How a potential on H polarizes the rest of phosphonium

Phosphonium, PH₄⁺, is a regular tetrahedron with twofold axes x, y and z. It has P–H = 1.41 Å. Ĥ is the Coulomb Hamiltonian of 8 electrons (10 more are frozen) in 8 orbitals: 3a₁² 2t₂⁶ of Hartree–Fock (RHF) in cc-pVDZ, and the 4 virtual combinations closest to the STO-3G space. Its rounded integrals define a finite-basis problem, not the continuum one. Energies are in Eh, with totals counted from E(RHF) = −342.785 Eh. The Fock levels are 3a₁ −1.173 (63% on P), 2t₂ −0.831 (54% on H), 4a₁ 0.120 (63% on H) and 3t₂ 0.168 (54% on P). Percentages are uncertified weights of orbitals on sets of like atoms and, below, of vectors in excitations i → a of the RHF determinant (only the largest are listed).

ψ is the lowest of 468 ¹A states (in D₂), with energy E₀. Let O_b be the number of valence electrons on atom b, in Löwdin-orthogonalized projections of the valence STO-3G functions. Adding −εO_a to Ĥ, where a is one of the H atoms, changes ⟨O_b⟩ by εR_b to first order. Bound R_b, first when b is one of the H atoms, 2 bonds away. Bounds are rounded outwards. Widths are taken from the printed bounds; other table entries, intermediate steps and diagnostics use unrounded values.

As an exception, the self-response's ratio to the uncoupled one comes from the printed numbers. Its range is rounded outwards.

R_b = 2⟨f|K⁻¹|g⟩, where K = Ĥ − E₀, and f and g are the parts of O_aψ and O_bψ orthogonal to ψ. An untimed diagonalization, then verified, supplies ψ and the gap in K ⪰ Δ for each symmetry in which f has a part:
symmetry | states | lowest state | Δ | f consists of | ‖f‖ | ‖g‖ | ⟨f, g⟩
¹A | 467 | 89% 2t₂ → 3t₂ | 0.655 | 73% 2t₂ → 3t₂ and 23% 3a₁ → 4a₁ | 0.3005 | 0.3005 | 0.0903
¹B₁ | 432 | 88% 2t₂ → 3t₂ | 0.632 | 47% 2t₂ → 3t₂ and 32% 2t₂ → 4a₁ | 0.3219 | 0.3219 | −0.1036
¹B₂ | 432 | 88% 2t₂ → 3t₂ | 0.632 | 47% 2t₂ → 3t₂ and 32% 2t₂ → 4a₁ | 0.3219 | 0.3219 | 0.1036
¹B₃ | 432 | 88% 2t₂ → 3t₂ | 0.632 | 47% 2t₂ → 3t₂ and 32% 2t₂ → 4a₁ | 0.3219 | 0.3219 | −0.1036

For any x and y, with residuals r = f − Kx and s = g − Ky, J = ⟨f, y⟩ + ⟨x, s⟩ is off by ⟨r|K⁻¹|s⟩. As ‖2K⁻¹ − 1/Δ‖ ≤ 1/Δ, R_b lies in 2J + (⟨r, s⟩ ± ‖r‖‖s‖)/Δ, summed over symmetries (Barnsley–Robinson). With x = y = 0 this is (0.09028 ± 0.3005×0.3005)/0.655 + (−0.1036 ± 0.3219×0.3219)/0.632 + (0.1036 ± 0.3219×0.3219)/0.632 + (−0.1036 ± 0.3219×0.3219)/0.632 ≈ [−0.66, 0.61]. Taking x = f/ω, with f's mean excitation energy ω = 0.858, 0.746, 0.746 and 0.746, and y likewise, gives −0.0673 + (0.001643 ± 0.04053×0.04053)/0.655 + (−0.002553 ± 0.05052×0.05052)/0.632 + (0.002553 ± 0.05052×0.05052)/0.632 + (−0.002553 ± 0.05052×0.05052)/0.632 ≈ [−0.084, −0.054]. Later rows make J stationary in larger spaces: the span of O_cψ over all atoms c, or excitations of the determinant. Widths are relative to the uncertified R_b = −0.0691.
x and y | dimension | ms | 2J | centre shift | ± | R_b | relative width | R_a
x = y = 0 | 0 | 8 | 0 | −0.026 | 0.63 | [−0.66, 0.61] | 1840% | [0.00, 1.26]
x ∝ f, y ∝ g | 4 | 10 | −0.0673 | −0.0015 | 0.0146 | [−0.084, −0.054] | 43% | [1.044, 1.074]
span of all O_cψ | 4 | 9 | −0.0673 | −0.0015 | 0.0146 | [−0.084, −0.054] | 43% | [1.044, 1.074]
singles | 16 | 17 | −0.069 | 0.001 | 0.154 | [−0.23, 0.09] | 463% | [0.96, 1.28]
up to doubles | 152 | 19 | −0.071 | 0.005 | 0.141 | [−0.21, 0.08] | 420% | [0.97, 1.26]
up to triples | 568 | 21 | −0.0693 | 0.0006 | 0.0056 | [−0.075, −0.063] | 17% | [1.059, 1.071]
up to quadruples | 1194 | 33 | −0.06936 | 0.00079 | 0.0039 | [−0.0725, −0.0646] | 11% | [1.0604, 1.0683]
up to quintuples | 1610 | 48 | −0.0690748 | 0.0000132 | 0.0000438 | [−0.069106, −0.069017] | 0.13% | [1.061847, 1.061936]

2J is no bound off the diagonal: it is too high in the row 'x ∝ f, y ∝ g' and too low in 'up to doubles'. The 4 vectors made from the correlated ψ give an interval 9.7 times narrower than the 152 excitations of the determinant.

For all atoms, beside the uncertified sum over uncoupled RHF orbitals:
b | bonds from H | ⟨f, g⟩ | uncoupled | x ∝ f, y ∝ g | span of all O_cψ | up to quintuples | first of all the trial spaces to fix the sign
H | 0 | 0.4011 | 0.968 | [1.044, 1.074] | [1.044, 1.074] | [1.061847, 1.061936] | x ∝ f, y ∝ g
P | 1 | −0.3611 | −0.926 | [−0.863, −0.842] | [−0.863, −0.842] | [−0.85479, −0.85462] | x ∝ f, y ∝ g
H (×3) | 2 | −0.0133 | −0.014 | [−0.084, −0.054] | [−0.084, −0.054] | [−0.069106, −0.069017] | x ∝ f, y ∝ g

Alternation of the sign with the number of bonds provably fails at the H 2 bonds away. By the best bounds on R_a, the self-response is 1.09 to 1.10 times the uncoupled one.